Binary alloy on the hcp lattice, with V₁, V₁′, V₄, W₁ and W₂

The infinite hcp lattice consists of the integer points (x, y, z) with x − y ≡ 0 mod 3 for even z and x − y ≡ 1 mod 3 for odd z, with metric R² = x² + xy + y² + 2z². Each site has an occupation n = 0 or 1, and H = Σ V nᵢnⱼ + Σ W nᵢnⱼnₖ, counting each pair once, with couplings labelled by symmetry class. A solute atom has n = 1, and a host atom n = 0. W₁ acts on every image of the equilateral triangle (0,0,0), (1,1,0), (−1,2,0) (1 per site). W₂ acts on every image of the equilateral triangle (0,0,0), (1,1,0), (1,0,1) (6 per site).

class | R² | example | pairs per site
1 | 3 | (0,0,0) to (1,1,0), Δz = 0 | 3
1′ | 3 | (0,0,0) to (1,0,1), Δz = ±1 | 3
4 | 9 | (0,0,0) to (2,1,1), Δz = ±1 | 6

Bound the least energy per site E₀ at each concentration θ from 0 to 1, for (V₁, V₁′, V₄, W₁, W₂) = (5, 5, 1, 3, 2) and (5, −4, 4, 1, −1).

With spatial averages θ = ⟨n⟩, P = ⟨nᵢnⱼ⟩ and T = ⟨nᵢnⱼnₖ⟩, the energy per site is E = 3V₁P₁ + 3V₁′P₁′ + 6V₄P₄ + W₁T₁ + 6W₂T₂. An inequality that holds in every state of a small cluster can be averaged over all the cluster's symmetry images. That makes it a linear constraint on these moments in any configuration, periodic or not. Below, a, b, c, … are the values on a cluster's sites, in order, and brackets give the classes of their pairs. Coexisting domains of two structures attain the chord between their points (θ, E). Kanamori's method proves a chord to be E₀ by writing E minus the chord as a sum of nonnegative terms.

For (5, 5, 1, 3, 2), E = 15P₁ + 15P₁′ + 6P₄ + 3T₁ + 12T₂. A search of periodic cells suggests these structures, with moments (θ, P₁, P₁′, P₄, T₁, T₂):
I: the pure host; (0, 0, 0, 0, 0, 0); E = 0
II: solute atoms only at (0,0,0), (0,2,1), with periods (0,0,2), (2,2,0), (−2,4,0) (8-site cell, D0₁₉ order); (1/4, 0, 0, 0, 0, 0); E = 0
III: solute atoms only where x + y ≡ 0 mod 2 (4-site cell, B19 order); (1/2, 1/6, 1/6, 1/6, 0, 0); E = 6
IV: host atoms only at (0,0,0), (2,2,0), (1,4,0), (4,0,1), (5,1,1), (0,2,1), with periods (0,0,2), (3,3,0), (−3,6,0) (18-site cell, space group P6₃/mmc); (2/3, 4/9, 1/3, 4/9, 2/9, 1/9); E = 49/3
V: host atoms only at (0,0,0), (0,2,1), with periods (0,0,2), (2,2,0), (−2,4,0) (8-site cell, D0₁₉ order); (3/4, 1/2, 1/2, 1/2, 1/4, 1/4); E = 87/4
VI: the pure solute; (1, 1, 1, 1, 1, 1); E = 51

Chord I–II is exact, as E = 15P₁ + 15P₁′ + 6P₄ + 3T₁ + 12T₂ ≥ 0.
On the rhombus a (0,0,0), b (1,1,0), c (0,−1,1), d (1,0,1) [ab, cd in class 1; ac, ad, bd in 1′; bc in 4], the integer N = a+b+c+d has ⟨N⟩ = 4θ and ⟨N²⟩ = 4θ + 4P₁ + 6P₁′ + 2P₄, so (N−1)(N−2) ≥ 0 gives L₁ = 1 − 4θ + 2P₁ + 3P₁′ + P₄ ≥ 0.
On the tetrahedron a (0,0,0), b (1,1,0), c (−1,2,0), d (0,−1,1) [ab, ac, bc in 1; ad in 1′; bd, cd in 4], N = a+b+c+d has ⟨N⟩ = 4θ and ⟨N²⟩ = 4θ + 6P₁ + 2P₁′ + 4P₄, so (N−1)(N−2) ≥ 0 gives L₂ = 1 − 4θ + 3P₁ + P₁′ + 2P₄ ≥ 0.
On the regular tetrahedron a (2,−1,0), b (0,0,0), c (1,1,0), d (1,0,1) [ab, ac, bc in 1; ad, bd, cd in 1′], N = a+b+c+d has ⟨N⟩ = 4θ and ⟨N²⟩ = 4θ + 6P₁ + 6P₁′, so (N−1)(N−2) ≥ 0 gives L₃ = 1 − 4θ + 3P₁ + 3P₁′ ≥ 0.
Chord II–III is exact, as E − (24θ − 6) = 3L₁ + (3/2)L₂ + (3/2)L₃ + 3T₁ + 12T₂ ≥ 0.
On (0,0,0), (1,1,0), (1,0,1) [ab in 1; ac, bc in 1′; abc in T₂], L₄ = ⟨(1−a)(1−b)(1−c)⟩ = 1 − 3θ + P₁ + 2P₁′ − T₂ ≥ 0.
On the sites of L₁, N = a+b+c+d has ⟨N⟩ = 4θ and ⟨N²⟩ = 4θ + 4P₁ + 6P₁′ + 2P₄, so (N−2)(N−3) ≥ 0 gives L₅ = 3 − 8θ + 2P₁ + 3P₁′ + P₄ ≥ 0.
On the regular tetrahedron a (2,−1,0), b (0,0,0), c (1,1,0), d (1,0,1) [ad, bd, cd in class 1′; abd, acd, bcd in T₂], L₆ = ⟨abcd + d(1−a)(1−b)(1−c)⟩ = θ − 3P₁′ + 3T₂ ≥ 0.
On a (2,−1,0), b (0,0,0), c (3,0,0), d (1,1,0), e (−1,2,0), f (2,2,0), g (0,3,0), k (1,0,1), l (2,1,1), m (0,2,1), add these lines, whose means follow the arrows:
  −(a + b + c + e + f + g) − 6(k + l + m) − 8d → −32θ
  2(kl + km + lm) − 2(ac + be + fg) → 0, in class 1
  2(dk + dl + dm) → 6P₁′
  am + bl + cm + el + fk + gk → 6P₄
  2(acd + bde + dfg) → 6T₁
  2(abk + cfl + egm) + adk + bdk + cdl + dem + dfl + dgm → 12T₂
Over 2¹⁰ states the least sum is −14, so L₇ = 7 − 16θ + 3P₁′ + 3P₄ + 3T₁ + 6T₂ ≥ 0.
Chord III–IV is exact, as E − (62θ − 25) = 9L₄ + 3L₅ + 5L₆ + L₇ ≥ 0.
On (0,0,0), (1,1,0), (−1,2,0) [all pairs in class 1; abc in T₁], ⟨a(1−b)(1−c) + b(1−a)(1−c) + c(1−a)(1−b)⟩ = 3θ − 6P₁ + 3T₁, so L₈ = θ − 2P₁ + T₁ ≥ 0.
Chord IV–V is exact, as E − (65θ − 27) = 9L₄ + 6L₅ + 7L₆ + 3L₈ ≥ 0.
On (0,0,0), (2,1,1) [in class 4], L₉ = ⟨(1−a)(1−b)⟩ = 1 − 2θ + P₄ ≥ 0.
On (0,0,0), (1,1,0) [in class 1], L₁₀ = ⟨(1−a)(1−b)⟩ = 1 − 2θ + P₁ ≥ 0.
On the sites of L₄, ⟨a(1−b)(1−c) + b(1−a)(1−c)⟩ = 2θ − 2P₁ − 2P₁′ + 2T₂, so L₁₁ = θ − P₁ − P₁′ + T₂ ≥ 0.
Chord V–VI is exact, as E − (117θ − 66) = 27L₄ + 3L₈ + 6L₉ + 33L₁₀ + 39L₁₁ ≥ 0.

The formation energies E − 51θ are −51/4 (II), −39/2 (III), −53/3 (IV) and −33/2 (V). A linear program at fixed θ also bounds E₀, starting from the range that the one-site moment leaves each term alone (Fréchet's inequalities). The table gives its bound at the θ of II, III, IV and V as larger clusters are admitted, and the worst gap there, relative to the 39/8 by which III beats a random arrangement with the same θ, which has E = 87/8.

θ | 1/4 | 1/2 | 2/3 | 3/4 | gap
each term alone (Fréchet) | 0 | 0 | 12 | 87/4 | 123%
plus L on ≤ 3 sites | 0 | 15/4 | 12 | 87/4 | 89%
plus L on ≤ 4 sites | 0 | 6 | 49/3 | 87/4 | 0
plus L on ≤ 10 sites | 0 | 6 | 49/3 | 87/4 | 0

For (5, −4, 4, 1, −1), E = 15P₁ − 12P₁′ + 24P₄ + T₁ − 6T₂. The candidates are:
I: θ = 0, E = 0
VII: solute atoms only at (2,−1,0), (0,0,0), (4,1,0), (0,−1,1), (1,0,1), (5,1,1), with periods (0,0,2), (3,3,0), (−3,6,0) (18-site cell, space group P6₃/mmc); (1/3, 1/9, 2/9, 0, 1/9, 1/9); E = −14/9
VIII: solute atoms only where 2x − 4y + 7z ≡ 0, 1, 2, 3, 6, 11 mod 14 (14-site cell, space group P6₃/m); (3/7, 1/7, 2/7, 1/14, 1/7, 1/7); E = −2/7
IX: host atoms only where 2x − 4y + 7z ≡ 0, 1, 2, 3, 6, 11 mod 14 (14-site cell, space group P6₃/m); (4/7, 2/7, 3/7, 3/14, 0, 2/7); E = 18/7
X: host atoms only at (2,−1,0), (0,0,0), (4,1,0), (0,−1,1), (1,0,1), (5,1,1), with periods (0,0,2), (3,3,0), (−3,6,0) (18-site cell, space group P6₃/mmc); (2/3, 4/9, 5/9, 1/3, 2/9, 4/9); E = 50/9
VI: θ = 1, E = 22

On (0,0,0), (1,1,0), (1,0,1) [ab in class 1; abc in T₂], L₁₂ = ⟨ab(1−c)⟩ = P₁ − T₂ ≥ 0.
On the tetrahedron a (0,0,0), b (1,1,0), c (−1,2,0), d (0,−1,1) [ab, ac in 1; ad in 1′; bd, cd in 4; abc in T₁], L₁₃ = ⟨abcd + a(1−b)(1−c)(1−d) + cd(1−a) + bd(1−a)⟩ = θ − 2P₁ − P₁′ + 2P₄ + T₁ ≥ 0.
Chord I–VII is exact, as E + (14/3)θ = (11/3)L₆ + 17L₁₂ + L₁₃ + 22P₄ ≥ 0.
On a (0,0,0), b (1,1,0), c (−1,2,0), d (0,3,0), e (1,0,1), f (−1,1,1), g (2,1,1), k (0,2,1), add:
  b + k − (c + e) − 2(d + g) → −4θ
  2(ac + ef) + ab + cd + eg + fk − (bd + gk) → 6P₁
  2bk − (ae + cf) − 2af → −2P₁′
  2(ag + cg + de + df) → 8P₄
  2dg − (ak + bf) → 0, in a further class 2, with R² = 6
  −(abe + bck + bdk + beg + bek + bgk + cdk + cfk) → −8T₂
Over 2⁸ states the least sum is −2, so L₁₄ = 1 − 2θ + 3P₁ − P₁′ + 4P₄ − 4T₂ ≥ 0.
On the parallelogram a (2,2,0), b (0,3,0), c (1,0,1), d (−1,1,1) [ab, cd in 1; ac, bc, bd in 4; ad in a further class 7, with R² = 15], N = a+b+c+d has ⟨N⟩ = 4θ and ⟨N²⟩ = 4θ + 4P₁ + 6P₄ + 2P₇, so (N−1)(N−2) ≥ 0 gives 1 − 4θ + 2P₁ + 3P₄ + P₇ ≥ 0. On a (1,−2,0), b (3,0,0), c (−1,2,0), d (0,−1,1), e (2,1,1) [ad, be in 1′; cd, ce in 4; ab, ac, bc, de in a further class 6, with R² = 12; ae, bd in 7], N = c+d+e−a−b has ⟨N⟩ = θ and ⟨N²⟩ = 5θ − 4P₁′ + 4P₄ − 4P₇, so N(N−1) ≥ 0 gives θ − P₁′ + P₄ − P₇ ≥ 0. Adding these two cancels P₇ and leaves L₁₅ = 1 − 3θ + 2P₁ − P₁′ + 4P₄ ≥ 0.
On a (2,−1,0), b (0,0,0), c (−2,1,0), d (1,1,0), e (−1,2,0), f (0,3,0), g (0,−1,1), k (1,0,1), l (−1,1,1), m (2,1,1), o (0,2,1), p (−2,3,1), add:
  2(b + d + e + k + l + o) − 4(a + c + f + g + m + p) → −12θ
  2(bd + be + de + kl + ko + lo) → 12P₁
  −2(ak + bg + cl + dm + ep + fo) − 6(bk + bl + dk + do + el + eo) → −48P₁′
  4(al + ao + bm + bp + ck + co + dg + dp + eg + em + fk + fl) → 48P₄
  2(ag + am + cg + cp + fm + fp) − 4(bo + dl + ek) → 0, in class 2
  3(bde + klo) → 6T₁
  bdk + bel + bkl + deo + dko + elo → 6T₂
Over 2¹² states the least sum is −12, so L₁₆ = 2 − 2θ + 2P₁ − 8P₁′ + 8P₄ + T₁ + T₂ ≥ 0.
Chord VII–VIII is exact, as E − ((40/3)θ − 6) = (13/3)L₁₂ + (2/3)L₁₄ + (10/3)L₁₅ + L₁₆ ≥ 0.
On (0,0,0), (1,1,0), (1,0,1) [ab in 1; ac, bc in 1′], (a+b−c)(a+b−c−1) ≥ 0 gives L₁₇ = θ + P₁ − 2P₁′ ≥ 0.
On (0,0,0), (−1,2,0), (2,1,1) [ab in 1; ac, bc in 4], (a+b+c−1)(a+b+c−2) ≥ 0 gives L₁₈ = 1 − 3θ + P₁ + 2P₄ ≥ 0.
Chord VIII–IX is exact, as E − (20θ − 62/7) = (17/7)L₁₂ + (8/7)L₁₄ + L₁₆ + (10/7)L₁₇ + (40/7)L₁₈ ≥ 0.
On the sites of L₁₄, add:
  b + k − (a + f) − 2(c + e) − 3(d + g) → −10θ
  ac + cd + ef + eg − (bd + gk) → 2P₁
  2bk + ae + cf → 4P₁′
  2(ag + cg + de + df) → 8P₄
  2dg − (ak + bf) → 0, in class 2
  abc + efk → 2T₁
  −(abe + acf + aef + bck + bdk + bek + bgk + cfk) → −8T₂
Over 2⁸ states the least sum is −4, so L₁₉ = 2 − 5θ + P₁ + 2P₁′ + 4P₄ + T₁ − 4T₂ ≥ 0.
On the sites of L₁₄, add:
  4(b + k) − 2(c + e) − 3(a + f) − 7(d + g) → −16θ
  5(ac + ef) − 2(bd + gk) → 6P₁
  −2(ae + bg + cf + dk) − 3(be + ck) − 4bk → −18P₁′
  4(ag + cg + de + df) → 16P₄
  4dg − (ak + bf) − 2ce → 0, in class 2
  2(bdk + bgk) + abe + bck + beg + bek + cdk + cfk − 2(acf + aef) → 6T₂
Over 2⁸ states the least sum is −10, so L₂₀ = 5 − 8θ + 3P₁ − 9P₁′ + 8P₄ + 3T₂ ≥ 0.
On the sites of L₁₄, add:
  b + k − 3(a + f) − 4(c + e) − 9(d + g) → −30θ
  5(ac + ef) + ab + bc + cd + eg + ek + fk − (bd + gk) → 14P₁
  −(be + ck) − 2(ae + af + bk + cf) → −10P₁′
  4(ag + cg + de + df) → 16P₄
  4dg − (ak + bf) − 2ce → 0, in class 2
  bdk + bgk − (acf + aef) → 0
Over 2⁸ states the least sum is −14, so L₂₁ = 7 − 15θ + 7P₁ − 5P₁′ + 8P₄ ≥ 0.
Chord IX–X is exact, as E − ((94/3)θ − 46/3) = (4/39)L₁₂ + (41/39)L₁₄ + L₁₉ + (10/13)L₂₀ + (47/39)L₂₁ ≥ 0.
On the sites of L₃, N = a+b+c−d has ⟨N⟩ = 2θ and ⟨N²⟩ = 4θ + 6P₁ − 6P₁′, so (N−1)(N−2) ≥ 0 gives L₂₂ = 1 − θ + 3P₁ − 3P₁′ ≥ 0.
Chord X–VI is exact, as E − ((148/3)θ − 82/3) = L₈ + 24L₉ + 6L₁₂ + L₁₇ + (10/3)L₂₂ ≥ 0.
The formation energies E − 22θ are −80/9 (VII), −68/7 (VIII), −10 (IX) and −82/9 (X). At θ = 4/7 the linear program's bound, with Fréchet's inequalities always kept, drops from 18/7 to 698/287 without L₁₄. No other single L matters there.

The searches whose results were kept took 2 s.